Li₆He¹⁹⁺ as a centred hexagon: a lower bound from the local energy of a combination of Slater functions

An electron moves around these fixed nuclei, with positions (x, y, z) in bohr:
  1: charge 2 at (0, 0, 0)
  2: charge 3 at (1.2, 0, 0)
  3: charge 3 at (0.6, 1.04, 0)
  4: charge 3 at (−0.6, 1.04, 0)
  5: charge 3 at (−1.2, 0, 0)
  6: charge 3 at (−0.6, −1.04, 0)
  7: charge 3 at (0.6, −1.04, 0)
E is the ground-state energy. In atomic units, without the constant repulsion between the nuclei, H = −∇²/2 + V, where V is the sum over the nuclei of −(charge)/(distance from the nucleus). Write Δ for ∇².
A variational calculation with many Gaussians gives E ≈ −17.443 (computed). The task is to prove a lower bound without a basis set.

Terms that are alike share a coefficient, and are written as sums:
  Σ is over all the nuclei
  Σ_A is over nucleus 1
  Σ_B is over nuclei 2, 3, 4, 5, 6 and 7
  Σ_K is over the pairs (1, 2), (1, 3), (1, 4), (1, 5), (1, 6) and (1, 7), 1.2 apart
  Σ_L is over the pairs (2, 3), (2, 7), (3, 4), (4, 5), (5, 6) and (6, 7), 1.2 apart
Inside a sum, a is the electron's distance from the first nucleus and b from the second. So |∇a| = 1 and Δa = 2/a, and c = ∇a·∇b is the cosine of the angle between the directions to the two nuclei. Also r² = x² + y² + z².

For a positive function P, which may have cusps but no kink across a surface, the local energy of φ = P is
  W = Hφ/φ = V − ΔP/(2P).
For any state ψ, integration by parts gives ⟨ψ|H − W|ψ⟩ = ∫|∇ψ − ψ∇φ/φ|²/2 ≥ 0, so E ≥ inf W (Barta's inequality). If P is a linear combination of fixed functions, W ≥ a given bound is one linear constraint on the coefficients for each point, so the best bound comes from linear programs, and needs no integrals. Only a few constraints are active. Adding a multiple of f to P changes W at the rate ((V − W)f − Δf/2)/P. The sum of these rates, weighted by the active constraints' Lagrange multipliers, is the rate at which the best bound starts to change, so it gives the coefficient's sign. The exception is an f that outgrows P far away, as a negative coefficient would then make P negative. Limits are for ε → 0⁺. Where W diverges, the constraint is that its leading coefficient is not negative, and the rates are those of that coefficient. The rates use the printed coefficients. Multipliers and optimized values are only computed. The multipliers add up to 1, apart from those where W diverges, and negligible ones are left out. “Proved” means that P > 0 and W ≥ the bound were verified for all configurations by interval arithmetic on boxes, with 1/r as a coordinate far away, and with each pole bounded through its coefficient. Proved bounds are rounded down, and the gaps and their percentages come from the bounds and E as printed.

Far away, W tends to −k²/2 if P falls off as exp(−kr), so the bound can only approach E if k ≤ √(−2E) ≈ 5.91. Start with equal orbitals on all the nuclei, P = Σ(exp(−5.5a)). At a nucleus, W has a pole with coefficient 5.5/P minus the charge. For one nucleus of each kind:
  nucleus 1: P ≈ 1.008, coefficient 3.456
  nucleus 2: P ≈ 1.004, coefficient 2.478
No pole is negative, and E ≥ −26.5 is proved, which leaves a gap of 9.1 to the computed E. W is lowest at (0, 0.7, 0), 0.69 from nuclei 3 and 4, which is constraint (1).

Each new term comes from a scan of simple ones, with exponents and constants sized from the variational calculation. Every candidate in turn is added, with all the coefficients roughly optimized, and is set aside if that fails or makes them very large. One of the rest is picked by how close its bound comes to the computed E, with a penalty for a long formula. The other candidates shown are sampled afterwards, favouring those that gain, but leaving out any that beat it or nearly tie. Pairs of the candidates shown are tried too, though some may be skipped. A pair is kept only if it looks clearly better than those tried that include the term picked and have no tiny coefficient. These tries are reported only when they are adopted.

Round 1. About 70 candidates are tried for a term βf, including these:
  f = Σ_L(exp(−5.5b)/(0.5 + a) + exp(−5.5a)/(0.5 + b)), Δf = Σ_L((−11/(a(0.5 + b)) + 30.25/(0.5 + b) − 2/(b(0.5 + b)²) + 11c/(0.5 + b)² + 2/(0.5 + b)³) exp(−5.5a) + (−11/(b(0.5 + a)) + 30.25/(0.5 + a) − 2/(a(0.5 + a)²) + 11c/(0.5 + a)² + 2/(0.5 + a)³) exp(−5.5b)).
  f = Σ_L(exp(−2.75a − 2.75b)), Δf = Σ_L((−5.5/a − 5.5/b + 15.125(1 + c)) exp(−2.75a − 2.75b)).
  f = Σ_K(exp(−1.1a − 4.4b)), Δf = Σ_K((−2.2/a − 8.8/b + 1.21(17 + 8c)) exp(−1.1a − 4.4b)).
  f = Σ_K(ab exp(−2.75a − 2.75b)), Δf = Σ_K((2a/b + 2b/a − 5.5a(2 + c) − 5.5b(2 + c) + 2c + 15.125ab(1 + c)) exp(−2.75a − 2.75b)). It outgrows P far away, so β ≥ 0.
  f = Σ_K((a + b) exp(−2.75a − 2.75b)), Δf = Σ_K((2/a − 5.5(a + b)/a + 2/b − 5.5(a + b)/b − 11(1 + c) + 15.125(1 + c)(a + b)) exp(−2.75a − 2.75b)). It outgrows P far away, so β ≥ 0.
  f = r² exp(−5.5√(0.3 + r²)), Δf = (6 + 30.25r⁴/(0.3 + r²) + 5.5r⁴/((0.3 + r²)√(0.3 + r²)) − 38.5r²/√(0.3 + r²)) exp(−5.5√(0.3 + r²)). It outgrows P far away, so β ≥ 0.
With all the coefficients optimized again:
  f | rate at (1) | best β | bound
  Σ_L(exp(−5.5b)/(0.5 + a) + exp(−5.5a)/(0.5 + b)) | 1.1 | 0.38 | −26.3
  Σ_L(exp(−2.75a − 2.75b)) | 4.0 | 5.2 | −23.8
  Σ_K(exp(−1.1a − 4.4b)) | 4.8 | 2.1 | −23.6
  Σ_K(ab exp(−2.75a − 2.75b)) | 4.7 | 7.8 | −20.4
  Σ_K((a + b) exp(−2.75a − 2.75b)) | 11 | 23 | −19.2
  r² exp(−5.5√(0.3 + r²)) | 0.63 | 29 | −22.4
Keep Σ_K((a + b) exp(−2.75a − 2.75b)), so that P = Σ(exp(−5.5a)) + β Σ_K((a + b) exp(−2.75a − 2.75b)).
With β = 23, E ≥ −19.17 is proved, which leaves a gap of 1.7.
At the optimum, the active constraint is:
  (1) (0.4, 1.4, 0), 0.41 from nucleus 3: multiplier 1

Round 2. About 70 candidates are tried for a term γf, including these:
  f = Σ_K(a exp(−5.5b)), Δf = Σ_K((2/a − 11a/b + 30.25a − 11c) exp(−5.5b)).
  f = Σ_A(exp(−5.5a)), Δf = Σ_A((30.25 − 11/a) exp(−5.5a)).
  f = Σ_L(ab exp(−2.75a − 2.75b)), Δf = Σ_L((2a/b + 2b/a − 5.5a(2 + c) − 5.5b(2 + c) + 2c + 15.125ab(1 + c)) exp(−2.75a − 2.75b)). It outgrows P far away, so γ ≥ 0.
  f = Σ_A(exp(−10a)), Δf = Σ_A((100 − 20/a) exp(−10a)).
  f = Σ_L((a + b)² exp(−2.75a − 2.75b)), Δf = Σ_L((4(a + b)/a − 5.5(a + b)²/a + 4(a + b)/b − 5.5(a + b)²/b + 4(1 + c) − 22(1 + c)(a + b) + 15.125(1 + c)(a + b)²) exp(−2.75a − 2.75b)). It outgrows P far away, so γ ≥ 0.
  f = Σ_L(ab exp(−5a − 5b)), Δf = Σ_L((2a/b + 2b/a − 10a(2 + c) − 10b(2 + c) + 2c + 50ab(1 + c)) exp(−5a − 5b)).
  f = Σ_B(a exp(−5.5a)), Δf = Σ_B((2/a − 22 + 30.25a) exp(−5.5a)).
With all the coefficients optimized again:
  f | rate at (1) | best γ | bound
  Σ_K(a exp(−5.5b)) | 0.79 | 0.23 | −19.05
  Σ_A(exp(−5.5a)) | −0.0070 | no gain (meaning under about 1% of what is left to gain)
  Σ_L(ab exp(−2.75a − 2.75b)) | 0.13 | 5.2 | −18.70
  Σ_A(exp(−10a)) | −0.000044 | no gain
  Σ_L((a + b)² exp(−2.75a − 2.75b)) | 0.57 | 2.2 | −18.62
  Σ_L(ab exp(−5a − 5b)) | 0.0029 | no gain
  Σ_B(a exp(−5.5a)) | 0.72 | 0.80 | −19.00
Keep Σ_L((a + b)² exp(−2.75a − 2.75b)), so that P = Σ(exp(−5.5a)) + β Σ_K((a + b) exp(−2.75a − 2.75b)) + γ Σ_L((a + b)² exp(−2.75a − 2.75b)).
With γ = 2 and β = 17, E ≥ −18.63 is proved, which leaves a gap of 1.2.
At the optimum, the active constraints are:
  (1) (0, 0, 0.9), 0.90 from nucleus 1: multiplier 0.83
  (2) (0.37, 1.11, 0), 0.24 from nucleus 3: multiplier 0.17

Round 3. So far k = 5.5. Try other values in P = Σ(exp(−ka)) + β Σ_K((a + b) exp(−0.5ka − 0.5kb)) + γ Σ_L((a + b)² exp(−0.5ka − 0.5kb)), optimizing the coefficients for each:
  k = 4.2: −19.21
  k = 4.7: −18.95
  k = 5.1: −18.64
  k = 5.5: −18.62
  k = 5.9: set aside (meaning that the optimization failed, or made a coefficient far larger)
So k stays at 5.5.

Round 4. About 70 candidates are tried for a term δf, including these:
  f = Σ_K((a − b) exp(−5.5a)), Δf = Σ_K((2/a − 2/b − 22 + 11b/a + 30.25a − 30.25b + 11c) exp(−5.5a)).
  f = Σ_K(a² exp(−5.5b)), Δf = Σ_K((6 − 11a²/b + 30.25a² − 22ac) exp(−5.5b)).
  f = Σ_K(exp(−4.4a − 1.1b)), Δf = Σ_K((−8.8/a − 2.2/b + 1.21(17 + 8c)) exp(−4.4a − 1.1b)).
  f = Σ_L(ab exp(−5a − 5b)).
With all the coefficients optimized again:
  f | rates at (1), (2) | weighted sum | best δ | bound
  Σ_K((a − b) exp(−5.5a)) | 0.52, 0.068 | 0.44 | 0.094 | −18.57
  Σ_K(a² exp(−5.5b)) | −0.012, 0.0074 | −0.0087 | no gain
  Σ_K(exp(−4.4a − 1.1b)) | −0.19, −0.089 | −0.17 | −0.77 | −18.43
  Σ_L(ab exp(−5a − 5b)) | −0.00023, 0.0031 | 0.00034 | no gain
Keep Σ_K(exp(−4.4a − 1.1b)), so that P = Σ(exp(−5.5a)) + β Σ_K((a + b) exp(−2.75a − 2.75b)) + γ Σ_L((a + b)² exp(−2.75a − 2.75b)) + δ Σ_K(exp(−4.4a − 1.1b)).
With δ = −0.77, γ = 2 and β = 9, E ≥ −18.44 is proved, which leaves a gap of 1.0.

So far, P = Σ(exp(−5.5a)) + 9 Σ_K((a + b) exp(−2.75a − 2.75b)) + 2 Σ_L((a + b)² exp(−2.75a − 2.75b)) − 0.77 Σ_K(exp(−4.4a − 1.1b))
gives E ≥ −18.44. The gap is 5.7% of the binding energy, −E.

The search went further. Those steps are left out, as each gained little or was not proved, but they did lead to a better bound. The best one proved is E ≥ −18.35, which leaves a gap of 0.91, and comes from
  P = Σ(exp(−5.5a)) + 12 Σ_K((a + b) exp(−2.75a − 2.75b)) + 2.5 Σ_L((a + b)² exp(−2.75a − 2.75b)) − 2 Σ_K(exp(−4.4a − 1.1b)) + 0.3 Σ_K(b exp(−5.5a)).